Bounds on the strength of the ¹A₁ → ¹B₂ line of 1,3,4-oxadiazole

1,3,4-Oxadiazole, C₂H₂N₂O, is the planar ring O–CH–N–N–CH, numbered 1 to 5 in that order. The ring atoms lie on a circle in the yz plane, with z pointing from its centre to O1 and numbers increasing from +z towards +y, and outside bonds are radial. Its bonds, and their symmetric copies, are O1–C2 = 1.34, C2–N3 = 1.30, N3–N4 = 1.38 and C–H = 1.09 Å. Ĥ is the Coulomb Hamiltonian of 6 π electrons (30 more are frozen) in 5 orbitals: π₁² π₂² π₃² of Hartree–Fock (RHF) in cc-pVDZ, and the 2 virtual π combinations closest to the STO-3G space. Its rounded integrals define a finite-basis problem, not the continuum one. Energies are in mEh, with totals counted from E(RHF) = −260.625 Eh. The Fock levels are π₁ −695 (54% on O1), π₂ −484 (33% each on N3 and N4), π₃ −391 (31% each on C2 and C5), π₄ 220 (33% each on C2 and C5) and π₅ 281 (31% each on N3 and N4). Percentages are uncertified weights of orbitals on atoms and, below, of vectors in excitations i → a of the RHF determinant (only the largest are listed). The active orbitals are then relaxed to minimize the mean energy of the two states below (CASSCF), and keep their names.

ψ₀ is the lowest of 28 ¹A₁ states and ψ₁ the lowest of 22 ¹B₂ states (in C₂v), ω above it. Bound T = |⟨ψ₁|Σy|ψ₀⟩|, with the sum over electrons, in bohr, and this component's oscillator strength f = ⅔ωT² (ω in Eh), given sharp floors under the next level of each symmetry. The trial pairs φ₀, φ₁ start from the determinant with RHF's occupations and its best combination of single excitations (rank 0/1), and are improved by the Ritz method in their Krylov spaces. Bounds are rounded outwards. Widths are taken from the printed bounds; other table entries, intermediate steps and diagnostics use unrounded values.

As an exception, the bounds on f come from the printed ones on T and ω. The sines s₀ and s₁ and the margin e are rounded up, and the percentage after “at least” down.

ψ₁ is 87% π₃ → π₄. The second levels, rounded down and proved by untimed Cholesky factorizations, are β = 246 for ¹A₁ (41% π₂ → π₄) and 409 for ¹B₂ (78% π₂ → π₅). Filling the highest eigenvalues of y in these orbitals, 2.11, 1.3 and 0, with 6 electrons gives ‖Σy‖ ≤ 6.9.

A trial state with mean energy E and spread σ is within an angle tan θ ≤ σ/(β − E) of its target; call the resulting sines s₀ and s₁. Let t = |⟨φ₁|Σy|φ₀⟩|, and let Δ_j = √(‖Σy φ_j‖² − t²) be the size of whatever else the operator makes of φ_j. Splitting each ψ along and across its φ, Cauchy–Schwarz puts T within e = s₁Δ₀ + s₀Δ₁ + s₀s₁‖Σy‖ of t cos θ₀ cos θ₁.

At Krylov 4, tan θ₀ ≤ 14.75/(246 + 53.57) and tan θ₁ ≤ 24.32/(409 − 276.95), so s₀ = 0.0492 and s₁ = 0.182. There t = 1.090, Δ₀ = 1.14 (69% π₂ → π₅ and 16% π₁ → π₅) and Δ₁ = 2.32 (28% π₃² → π₄² and 23% π₃ → π₅). So e = 0.182×1.14 + 0.0492×2.32 + 0.0492×0.182×6.9 ≈ 0.39, and T lies between 0.9823×1.090 − e and 1.090 + e, in [0.68, 1.48]. Temple's corrections σ²/(β − E) are 0.726 and 4.48, which put ω in [326.0, 331.3] about E₁ − E₀ = 330.53.
trial pair | dimensions | ms | t | Δ₀ | Δ₁ | s₀ | s₁ | T | ω | f
rank 0/1 | 1/3 | 0.3 | 1.342 | 1.23 | 2.55 | 0.650 | 0.888 | [0, 8.1] | [8, 503] | [0, 23]
Krylov 2 | 2/2 | 0.4 | 1.187 | 1.12 | 2.36 | 0.256 | 0.568 | [0, 3.5] | [282, 360] | [0, 3.0]
Krylov 4 | 4/4 | 0.8 | 1.090 | 1.14 | 2.32 | 0.0492 | 0.182 | [0.68, 1.48] | [326.0, 331.3] | [0.10, 0.49]
Krylov 6 | 6/6 | 1 | 1.067 | 1.14 | 2.37 | 0.00756 | 0.0354 | [1.00, 1.13] | [329.95, 330.15] | [0.219, 0.282]
Krylov 8 | 8/8 | 2 | 1.066 | 1.14 | 2.38 | 0.00131 | 0.00927 | [1.051, 1.080] | [330.076, 330.089] | [0.243, 0.257]

At Krylov 8, 77% of e comes from the upper state's angle alone; the upper state is 133 below its β, and the lower one 300. T's interval, of first order in the errors, is 2.7% of its middle wide, while ω's, of second order, is 0.0039%. This space has no diffuse or outer correlating orbitals, so the real line can lie far from the model's. The starting pair gives f = 0.388, at least 50% too high.